Charge transfer with five strictly correlated electrons on 11 sites of a face-centred cubic lattice

A finite lattice model has five electrons, at most one per site. With coordinates in units of 1/√2, the sites are A (1,0,0), B (2,1,0), C (1,1,1), D (0,2,1), E (2,2,1), F (1,3,1), G (1,0,2), H (0,1,2), J (2,1,2), K (1,2,2), L (1,1,3). The softened Coulomb pair energy 120/(r + 1) is rounded to w = 60, 50, 44, 40, 37 at squared distances r² = 1, 2, 3, 4, 5. For 0 ≤ x ≤ 0.9 the mean occupations are ρ = A 0.6, B 0.6, C 0.4, D 0.3, E 0.9 − x, F x, G 0.6, H 0.2, J 0.7, K 0.3, L 0.4. A plan is a mixture of configurations (lists of occupied sites) with these means, and V(x) is the least mean repulsion of any plan.

The pair energies are
   B  C  D  E  F  G  H  J  K  L
A 60 60 44 44 37 50 44 44 40 37
B    60 44 60 44 44 40 50 44 37
C       60 60 50 60 60 60 60 50
D          50 60 44 60 44 60 44
E             60 44 44 60 60 44
F                37 44 44 60 40
G                   60 60 50 60
H                      50 60 60
J                         60 60
K                            60

Lower bounds. For a potential u on the sites, let c be the least of repulsion minus summed u over the 462 configurations. Averaging over a plan gives V(x) ≥ c + Σ u_i ρ_i(x), a line of slope u_F − u_E. Each u below is optimal at the stated x, and a configuration that attains c is in brackets.
1. At x = 0, u = (10, 26, 56, 8, 40, 0, 26, 20, 42, 36, 13) has c = 496 − 138 = 358 (ABEGK) and Σuρ = 147.4 − 40x, so V ≥ 505.4 − 40x.
2. At x = 0.9, u = (0, 7, 43, 15, 16, 4, 16, 17, 23, 33, 6) has c = 466 − 60 = 406 (ABFGK) and Σuρ = 81.7 − 12x, so V ≥ 487.7 − 12x.
3. Lines 1 and 2 cross at x ≈ 0.63, where u = (5, 17, 49, 7, 31, 0, 21, 15, 33, 35, 8) has c = 496 − 109 = 387 (ABEGK) and Σuρ = 115.2 − 31x, so V ≥ 502.2 − 31x.
4. Lines 1 and 3 cross at x ≈ 0.36, where u = (10, 23, 55, 7, 37, 0, 26, 20, 39, 35, 13) has c = 496 − 131 = 365 (ABEGK) and Σuρ = 139.8 − 37x, so V ≥ 504.8 − 37x.
5. Lines 2 and 3 cross at x ≈ 0.76, where u = (0, 11, 42, 7, 24, 0, 16, 9, 27, 29, 3) has c = 466 − 56 = 410 (ABFGK) and Σuρ = 87.3 − 24x, so V ≥ 497.3 − 24x.
6. Lines 3 and 4 cross at x ≈ 0.43, where u = (5, 18, 50, 7, 32, 0, 21, 15, 34, 35, 8) has c = 496 − 111 = 385 (ABEGK) and Σuρ = 117.8 − 32x, so V ≥ 502.8 − 32x.

Upper bounds. At both ends, and wherever the highest line changes, a plan attains it:
x = 0: 0.2 BCEGL + 0.2 BDEGJ + 0.1 ABEGK + 0.1 ABHJK + 0.1 ACEHJ + 0.1 ACEJL + 0.1 ADEJL + 0.1 AEGJK costs 0.2·519 + 0.2·500 + 0.1·496 + 0.1·492 + 0.1·526 + 0.1·519 + 0.1·471 + 0.1·512 = 505.4.
Lines 1 and 4, x = 0.6/3 = 0.2: 0.2 ADEGJ + 0.2 BCEGL + 0.1 ABEGK + 0.1 ABHJK + 0.1 ADEJL + 0.1 AEGJK + 0.1 BCFHJ + 0.1 BCFJL costs 0.2·484 + 0.2·519 + 0.1·496 + 0.1·492 + 0.1·471 + 0.1·512 + 0.1·502 + 0.1·495 = 497.4.
Lines 4 and 6, x = 2/5 = 0.4: 0.2 ADEGJ + 0.2 BCFGL + 0.1 ABEGK + 0.1 ABHJK + 0.1 ADEJL + 0.1 AEGJK + 0.1 BCFHJ + 0.1 BCFJL costs 0.2·484 + 0.2·482 + 0.1·496 + 0.1·492 + 0.1·471 + 0.1·512 + 0.1·502 + 0.1·495 = 490.
Lines 6 and 3, x = 0.6: 0.2 ABFHJ + 0.2 BCFGL + 0.1 ACEGK + 0.1 ACFJL + 0.1 ADEGJ + 0.1 ADEJL + 0.1 BDGJK + 0.1 BFGJK costs 0.2·457 + 0.2·482 + 0.1·528 + 0.1·482 + 0.1·484 + 0.1·471 + 0.1·500 + 0.1·493 = 483.6.
Lines 3 and 5, x = 4.9/7 = 0.7: 0.2 ABFHJ + 0.2 ACFJL + 0.2 BCFGL + 0.1 ADEGJ + 0.1 ADEGK + 0.1 BDGJK + 0.1 BFGJK costs 0.2·457 + 0.2·482 + 0.2·482 + 0.1·484 + 0.1·486 + 0.1·500 + 0.1·493 = 480.5.
Lines 5 and 2, x = 9.6/12 = 0.8: 0.2 ABFHJ + 0.2 ACFJL + 0.2 BCFGL + 0.1 ADEGK + 0.1 AFGJK + 0.1 BDFGJ + 0.1 BDGJK costs 0.2·457 + 0.2·482 + 0.2·482 + 0.1·486 + 0.1·482 + 0.1·471 + 0.1·500 = 478.1.
x = 0.9: 0.2 BCFGL + 0.1 ABFGK + 0.1 ABFHJ + 0.1 ACFHJ + 0.1 ACFJL + 0.1 ADFJL + 0.1 AFGJK + 0.1 BDFGJ + 0.1 BDGJK costs 0.2·482 + 0.1·466 + 0.1·457 + 0.1·493 + 0.1·482 + 0.1·454 + 0.1·482 + 0.1·471 + 0.1·500 = 476.9.
Mixing neighbouring plans attains it in between, so V is exact throughout. Its greatest sag below its end-to-end chord is 2.8, and relative to that the largest gap was 89% with 2 lines, 17% with 3, 16% with 4 and 6.0% with 5.

At a kink two potentials are optimal, so their difference stops a combination of counts n from fluctuating:
x | slope | in every optimal plan
0.2 | −40 → −37 | 3n(BEJ) + n(CDK) = 7
0.4 | −37 → −32 | n(DFK) = 1
0.6 | −32 → −31 | n(BCEJ) = 2
0.7 | −31 → −24 | 6n(DF) + n(AGL) − n(CE) = 7, and also n(DF) = 1
0.8 | −24 → −12 | 12n(DH) + 8n(FK) + 7n(L) + 5n(C) + 4n(AG) − 4n(E) = 24, and also n(CDFHK) = 2
For any bias b between −24 and −12, V(x) − bx is least at x = 0.8.